Cutting an 11-site piece of the triangular lattice into fragments: lower bounds in the extended Hubbard model

The sites, with one orbital each, lie on a triangular grid:

 1   2       3
   4   5   6   7
         8   9  10
          11

The 18 nearest-neighbour bonds are 1–2, 4–5–6–7, 8–9–10, 1–4, 2–4, 2–5, 3–6, 3–7, 5–8, 6–8, 6–9, 7–9, 7–10, 8–11 and 9–11. The Hamiltonian is H = −t Σ hᵢⱼ + U Σ nᵢ↑nᵢ↓ + V Σ (nᵢ − 1)(nⱼ − 1), where hᵢⱼ = Σσ (c†ᵢσ cⱼσ + h.c.) hops along a bond. Here t = 1, U = 6 and V = 3 on the bonds, so energies are in units of t.

We bound E₀, the lowest energy of this finite lattice model with nine electrons, using interacting pieces of at most six sites.

Bounds are rounded outwards (lower ones down, upper ones up). Gaps and percentages come from the printed numbers.

From above, the best determinant found gives −11.835 and a Lanczos vector of spin 1/2 over 152,460 determinants gives E₀ ≤ −13.218, with a hopping energy of −15.1. For a lower bound, put xᵢ = nᵢ − 1 and qᵢ = xᵢ²/2. Since Σxᵢ = −2, the on-site terms equal 6Σqᵢ − 6, and any multiple μ(Σxᵢ + 2) can be subtracted. If H is cut into pieces, E₀ is at least the sum of their lowest eigenvalues, each taken over all electron numbers N and spins S (Anderson's bound).

Start with the bonds. Each term is shared equally among those of the 18 pieces that contain it. Here μ = −6.6, which leaves a constant of 7.2. Like pieces share a row.

piece | how many | N, S | energy ≥
−h₁₂ + 3q₁ + 2q₂ + 3.3x₁ + 2.2x₂ + 3x₁x₂ | 2 | 2, 0 | −2.608
−h₂₄ + 2(q₂ + q₄) + 2.2(x₂ + x₄) + 3x₂x₄ | 1 | 2, 0 | −2.562
−h₂₅ + 2q₂ + 1.5q₅ + 2.2x₂ + 1.65x₅ + 3x₂x₅ | 2 | 2, 0 | −2.846
−h₃₆ + 3q₃ + 1.2q₆ + 3.3x₃ + 1.32x₆ + 3x₃x₆ | 3 | 2, 0 | −3.527
−h₃₇ + 3q₃ + 1.5q₇ + 3.3x₃ + 1.65x₇ + 3x₃x₇ | 3 | 2, 0 | −3.153
−h₅₆ + 1.5q₅ + 1.2q₆ + 1.65x₅ + 1.32x₆ + 3x₅x₆ | 5 | 2, 0 | −3.043
−h₅₈ + 1.5(q₅ + q₈) + 1.65(x₅ + x₈) + 3x₅x₈ | 1 | 2, 0 | −2.887
−h₆₉ + 1.2(q₆ + q₉) + 1.32(x₆ + x₉) + 3x₆x₉ | 1 | 2, 0 | −3.094

So E₀ ≥ 7.2 − 2×2.608 − 2.562 − 2×2.846 − 3×3.527 − 3×3.153 − 5×3.043 − 2.887 − 3.094 = −47.506. The pieces' ground states disagree: ⟨q₆⟩ is 0.353 in {6, 9} but 0.415 in {3, 6} (the symmetry-averaged trial state has 0.265). Moving a little of a term to the piece where it contributes the higher energy raises the sum.

The next table tunes the shares, then adds a free-electron piece that spans the whole graph (its minimum is −Σ|one-electron levels|), and then lets overlapping pieces trade terms Sᵢ·Sⱼ, xᵢxⱼ and longer hops that cancel in the sum. Each entry has its own tuned μ. A piece that lies inside a larger one is dropped.

pieces | how many | sites in each | equal | tuned | free piece | trades | gap/hopping energy | seconds
bonds | 18 | 2 | −47.43 | −43.10 | −34.01 | −34.01 | 138% | 1.6
stars (a site and its neighbours) | 6 | 4–6 | −17.52 | −14.54 | −14.54 | −14.32 | 7.3% | 11
connected triples | 32 | 3 | −31.08 | −21.35 | −17.68 | −17.59 | 29% | 7.6
triangles | 8 | 3 | −22.55 | −21.57 | −17.71 | −17.68 | 30% | 1
connected sets of four | 54 | 4 | −29.25 | −16.59 | −16.31 | −15.90 | 18% | 68
fused triangles (joined in pairs where they share a bond) | 6 | 4 | −22.40 | −17.01 | −16.51 | −16.42 | 21% | 1.0

For the stars, the three steps remove 69%, 0% and 5% of the equal shares' gap.

Here is a whole certificate on the stars, with the shares from the column “tuned” rounded. Here μ = −2.37, which leaves a constant of −1.26. A piece's slack is its mean in the trial state less its bound.

piece | copies | N, S | energy ≥ | slack
−(h₁₂ + h₁₄) − 0.97h₂₄ − 0.69(h₂₅ + h₄₅) + 6q₁ + 5.38(q₂ + q₄) + 1.42q₅ + 2.37x₁ + 2.1(x₂ + x₄) + 1.11x₅ + 3(x₁x₂ + x₁x₄) + 2.48x₂x₄ + 2.05(x₂x₅ + x₄x₅) | 1 | 4, 0 | −3.243 | 0.148
−0.03h₂₄ − 0.31(h₂₅ + h₄₅) − 0.36h₅₆ − 0.4h₅₈ + 0.62(q₂ + q₄ + q₆) + 2.5q₅ + 0.5q₈ + 0.27(x₂ + x₄) + 0.63x₅ + 0.15(x₆ + x₈) + 0.52x₂x₄ + 0.95(x₂x₅ + x₄x₅) + 1.01x₅x₆ + 0.83x₅x₈ + 0.53x₆x₈ | 1 | 4, 0 | −1.120 | 0.306
−0.64h₃₆ − 0.04h₃₇ − 0.5h₅₆ − 0.07(h₅₈ + h₈₉) − 0.3h₆₇ − 0.37h₆₈ − 0.16h₆₉ − 0.11h₇₉ + 2.09q₃ + 1.12q₅ + 2.93q₆ + 0.56q₇ + 0.66q₈ + 0.49q₉ + 0.93x₃ + 0.26x₅ + 1.33x₆ + 0.44x₇ + 0.25x₈ + 0.2x₉ + 1.45x₃x₆ + 0.92x₃x₇ + 1.32x₅x₆ + 0.72x₅x₈ + 1.12x₆x₇ + 1.03x₆x₈ + 0.95x₆x₉ + 0.12x₇x₉ + 0.09x₈x₉ | 1 | 6, 0 | −1.760 | 0.212
−0.36h₃₆ − 0.96h₃₇ − 0.46h₆₇ − 0.35h₆₉ − 0.5h₇₉ − 0.86h₇,₁₀ − 0.26h₉,₁₀ + 3.91q₃ + 1.08q₆ + 4.59q₇ + 0.65q₉ + 2.88q₁₀ + 1.44x₃ + 0.43x₆ + 1.41x₇ + 0.17x₉ + 1.16x₁₀ + 1.55x₃x₆ + 2.08x₃x₇ + 1.61x₆x₇ + 0.25x₆x₉ + 1.22x₇x₉ + 1.8x₇x₁₀ + 0.87x₉x₁₀ | 1 | 4, 0 | −2.575 | 0.214
−0.14(h₅₆ + h₉,₁₁) − 0.53h₅₈ − 0.28h₆₈ − 0.19h₆₉ − 0.33h₈₉ − 0.7h₈,₁₁ + 0.96q₅ + 0.61q₆ + 3.77q₈ + 0.77q₉ + 2.28q₁₁ + 0.37x₅ + 0.25x₆ + 1.39x₈ + 0.44x₉ + 1.07x₁₁ + 0.67x₅x₆ + 1.45x₅x₈ + 1.25x₆x₈ + 0.2x₆x₉ + 1.3x₈x₉ + 1.62x₈x₁₁ + 0.98x₉x₁₁ | 1 | 4, 0 | −1.777 | 0.297
−0.24h₆₇ − 0.35h₆₈ − 0.3(h₆₉ + h₈,₁₁) − 0.39h₇₉ − 0.14h₇,₁₀ − 0.6h₈₉ − 0.74h₉,₁₀ − 0.86h₉,₁₁ + 0.76q₆ + 0.85q₇ + 1.07q₈ + 4.09q₉ + 3.12q₁₀ + 3.72q₁₁ + 0.21x₆ + 0.52x₇ + 0.58x₈ + 1.56x₉ + 1.21x₁₀ + 1.3x₁₁ + 0.27x₆x₇ + 0.19x₆x₈ + 1.6x₆x₉ + 1.66x₇x₉ + 1.2x₇x₁₀ + 1.61x₈x₉ + 1.38x₈x₁₁ + 2.13x₉x₁₀ + 2.02x₉x₁₁ | 1 | 4, 0 | −2.829 | 0.170

So E₀ ≥ −1.26 − 3.243 − 1.120 − 1.760 − 2.575 − 1.777 − 2.829 = −14.564. The slacks add up to 1.347, which is this certificate's gap up to rounding, and 23% of that lies in the piece on {2, 4, 5, 6, 8}. The best entry in the table of all the cuts gives −14.32 ≤ E₀ ≤ −13.218.